Glauber dynamics of a lattice gas on the Shastry–Sutherland lattice

Every site of the Shastry–Sutherland lattice (each site has 4 axial bonds and 1 diagonal bond) has a particle (●) or none (○). A configuration's weight has a factor 1/3 per axial bond with both ends occupied, 3/2 per diagonal bond with both ends occupied and 3 per particle. At rate 1 each site is redrawn given the rest. Bound the generator's least nonzero decay rate Δ, for all large periodic systems whose sides are multiples of 6 cells.

All bounds and ranges are rounded outwards (lower limits down, upper ones up). The percentage width comes from the printed bounds.

Dobrushin's bound. A one-site difference between two coupled copies heals at rate 1. It spreads to a neighbour no faster than its influence, the total variation by which it changes that neighbour's law. So Δ ≥ 1 − Σ influence. Throughout, outside neighbours are treated as independent, even if shared or adjacent, which only adds cases. A site's law, as one neighbour (the partner) changes, with one row for each value of its odds:
other neighbours | odds ●:○ without the partner | P(●) if the partner is ●, ○ | influence
axial bond:
axial ●●●, diagonal ● | 1:6 | 1/19, 1/7 | 12/133
axial ●●●, diagonal ○ | 1:9 | 1/28, 1/10 | 9/140
axial ●●○, diagonal ● | 1:2 | 1/7, 1/3 | 4/21
axial ●●○, diagonal ○ | 1:3 | 1/10, 1/4 | 3/20
axial ●○○, diagonal ● | 3:2 | 1/3, 3/5 | 4/15
axial ●○○, diagonal ○ | 1:1 | 1/4, 1/2 | 1/4
axial ○○○, diagonal ● | 9:2 | 3/5, 9/11 | 12/55
axial ○○○, diagonal ○ | 3:1 | 1/2, 3/4 | 1/4
diagonal bond:
axial ●●●● | 1:27 | 1/19, 1/28 | 9/532
axial ●●●○ | 1:9 | 1/7, 1/10 | 3/70
axial ●●○○ | 1:3 | 1/3, 1/4 | 1/12
axial ●○○○ | 1:1 | 3/5, 1/2 | 1/10
axial ○○○○ | 3:1 | 9/11, 3/4 | 3/44
Here 1 − (4·4/15 + 1·0.1) is −1/6, so it fails.

Pairs. Minus the generator is a sum H of projectors hₓ = 1 − (conditional average over site x), which commute unless adjacent, so H² ≥ H + Σ{h,h′} over bonds. Also {h,h′} ≥ −c(h + h′), with c the two sites' maximal correlation given the rest. The largest distinct values:
bond | their odds without each other | joint weights | c²
axial | 3:2, 3:2 | [[3,6], [6,4]] | 24²/(9·10·9·10) = 16/225
diagonal | 1:1, 1:1 | [[3,2], [2,2]] | 2²/(5·4·5·4) = 1/100
So the largest c on each bond equals the largest influence, and this gains nothing on Dobrushin.

Clusters. A semidefinite program shares the products in H² among the bonds and the connected sets of k sites, so that each set's Σb{h,h′} + Σah is ≥ 0 for every boundary. Then Δ ≥ 1 − Σa, summed over the sets that contain a site.
k | shapes | boundary cases | Δ ≥ (each a constant) | Δ ≥ (each a depends on the neighbours) | unknowns in the latter | seconds
2 | 2 | 51 | fails (≈ −0.17) | fails (≈ −0.0081) | 26 | 0.07
3 | 3 | 487 | fails (≈ −0.11) | 0.0300 | 143 | 2
Without the positive products of non-neighbours, k = 3 gives 0.0277.

Upper bound. Δ ≤ ⟨H²⟩/⟨H⟩ for any test function. Take Σεₓuₓ, with u = 1, 0 on ●, ○ and ε changing sign across axial bonds only. With dₓ = hₓuₓ, the ratio is 1 + 2Σ_bonds Re(ε*ε′)⟨dd′⟩/Σ_sites |ε|²⟨d²⟩. Each average lies between its extremes over all boundary conditions of a surrounding patch:
patch | ⟨d²⟩ | ⟨dd′⟩ axial | ⟨dd′⟩ diagonal | Δ ≤
9 sites (0.03 s) | 0.105 to 0.202 | 0.0239 to 0.0481 | −0.0178 to −0.0056 | 0.500
14 sites (0.09 s) | 0.117 to 0.198 | 0.026 to 0.0449 | −0.0162 to −0.0067 | 0.441
20 sites (2 s) | 0.132 to 0.191 | 0.0278 to 0.0412 | −0.0153 to −0.008 | 0.376
Per cell, the last is 1 + (−16·0.0278 − 4·0.008)/(4·0.191). So 0.0300 ≤ Δ ≤ 0.376, a width of 92% of the upper bound.